Two coupled potential curves

(a) A particle on the line with two internal states has H = −d²/dx² + [[V₁, C], [C, V₂]] (ħ²/2m = 1), with V₁ = 4x², V₂ = 4x² − 2x + 4 and C = x. Enclose its lowest energy E₀.
(b) As in (a), with C = 2x.
(c) As in (a), with C = 3x.

Bounds are rounded outwards (lower ones down, upper ones up). Gaps and percentages come from the rounded numbers as printed.

(a) Each channel obeys −d²/dx² ≥ W′ − W² with a W of its own. So with Uᵢ = Vᵢ + Wᵢ′ − Wᵢ², H ≥ E if U₁ > E and (U₁ − E)(U₂ − E) ≥ C² everywhere.

Take W₁ = 19x/10 and W₂ = 2x − 1/2, and E = 15/8. Then
  U₁ − E = 39x²/100 + 1/40
  U₂ − E = 31/8
  (U₁ − E)(U₂ − E) − C² = 409x²/800 + 31/320
so E₀ ≥ 15/8 = 1.875.

Upper bound. Put exp(−a(x − bᵢ)²/2) in channel i, with overlap exp(−a(b₁ − b₂)²/4). For a = 2, b₁ = 0 and b₂ = 1, the channels' energies are 1 + 1 = 2 and 1 + 1 + 6 = 8, and their coupling is e^(−1/2)/2. So E₀ ≤ 5 − √(3² + 1/(4e)) < 1.985.

So 1.875 ≤ E₀ ≤ 1.985, a gap of 5.6% of the height above the lower adiabatic curve's minimum (1.97). Numerically (uncertified) E₀ ≈ 1.9668. On the same scale the lower bound misses it by 4.7%, and the upper by 0.92%.

(b) Take W₁ = W₂ = 5x/3, and E = 8/5. Then
  U₁ − E = 11x²/9 + 1/15
  U₂ − E = 11x²/9 − 2x + 61/15
  (U₁ − E)(U₂ − E) − C² = 121x⁴/81 − 22x³/9 + 142x²/135 − 2x/15 + 61/225 = (121/81)x²(x − 9/11)² + (7/135)(x − 9/7)² + 292/1575
so E₀ ≥ 8/5 = 1.6.

Take W₁ = 7x/4 and W₂ = 7x/4 − 1/2, and E = 17/10. Then
  U₁ − E = 15x²/16 + 1/20
  U₂ − E = 15x²/16 − x/4 + 19/5
  (U₁ − E)(U₂ − E) − C² = 225x⁴/256 − 15x³/64 − 25x²/64 − x/80 + 19/100 = (x − 3/5)²[(225/256)(x + 7/15)² + 7275/86144] + (1/673)(x + 125/16)²
so E₀ ≥ 17/10 = 1.7.

For a = 2, b₁ = 0 and b₂ = 1, the channels' energies are 1 + 1 = 2 and 1 + 1 + 6 = 8, and their coupling is e^(−1/2). So E₀ ≤ 5 − √(3² + 1/e) = 5 − √(9 + 1/e) < 1.940.

So 1.700 ≤ E₀ ≤ 1.940, a gap of 13% of the height above the lower adiabatic curve's minimum (1.87). Numerically (uncertified) E₀ ≈ 1.8651. On the same scale the lower bounds 1.600 and 1.700 miss it by 14% and 8.8%, and the upper by 4.0%.

(c) Take W₁ = W₂ = 4x/3, and E = 6/5. Then
  U₁ − E = 20x²/9 + 2/15
  U₂ − E = 20x²/9 − 2x + 62/15
  (U₁ − E)(U₂ − E) − C² = 400x⁴/81 − 40x³/9 + 13x²/27 − 4x/15 + 124/225 = (x − 3/5)²[(400/81)(x + 3/20)² + 95/297] + (5/99)(x − 14/5)²
so E₀ ≥ 6/5 = 1.2.

Take W₁ = 3x/2 and W₂ = 3x/2 − 1/2, and E = 5/4. Then
  U₁ − E = 7x²/4 + 1/4
  U₂ − E = 7x²/4 − x/2 + 4
  (U₁ − E)(U₂ − E) − C² = 49x⁴/16 − 7x³/8 − 25x²/16 − x/8 + 1 = (49/16)(x² − x/7 − 3/10)² + (17/80)(x − 31/34)² + 7449/13600
so E₀ ≥ 5/4 = 1.25.

For a = 2, b₁ = 0 and b₂ = 1, the channels' energies are 1 + 1 = 2 and 1 + 1 + 6 = 8, and their coupling is 3e^(−1/2)/2. So E₀ ≤ 5 − √(3² + 9/(4e)) < 1.87.

So 1.25 ≤ E₀ ≤ 1.87, a gap of 37% of the height above the lower adiabatic curve's minimum (1.69). Numerically (uncertified) E₀ ≈ 1.688. On the same scale the lower bounds 1.20 and 1.25 miss it by 29% and 26%, and the upper by 11%.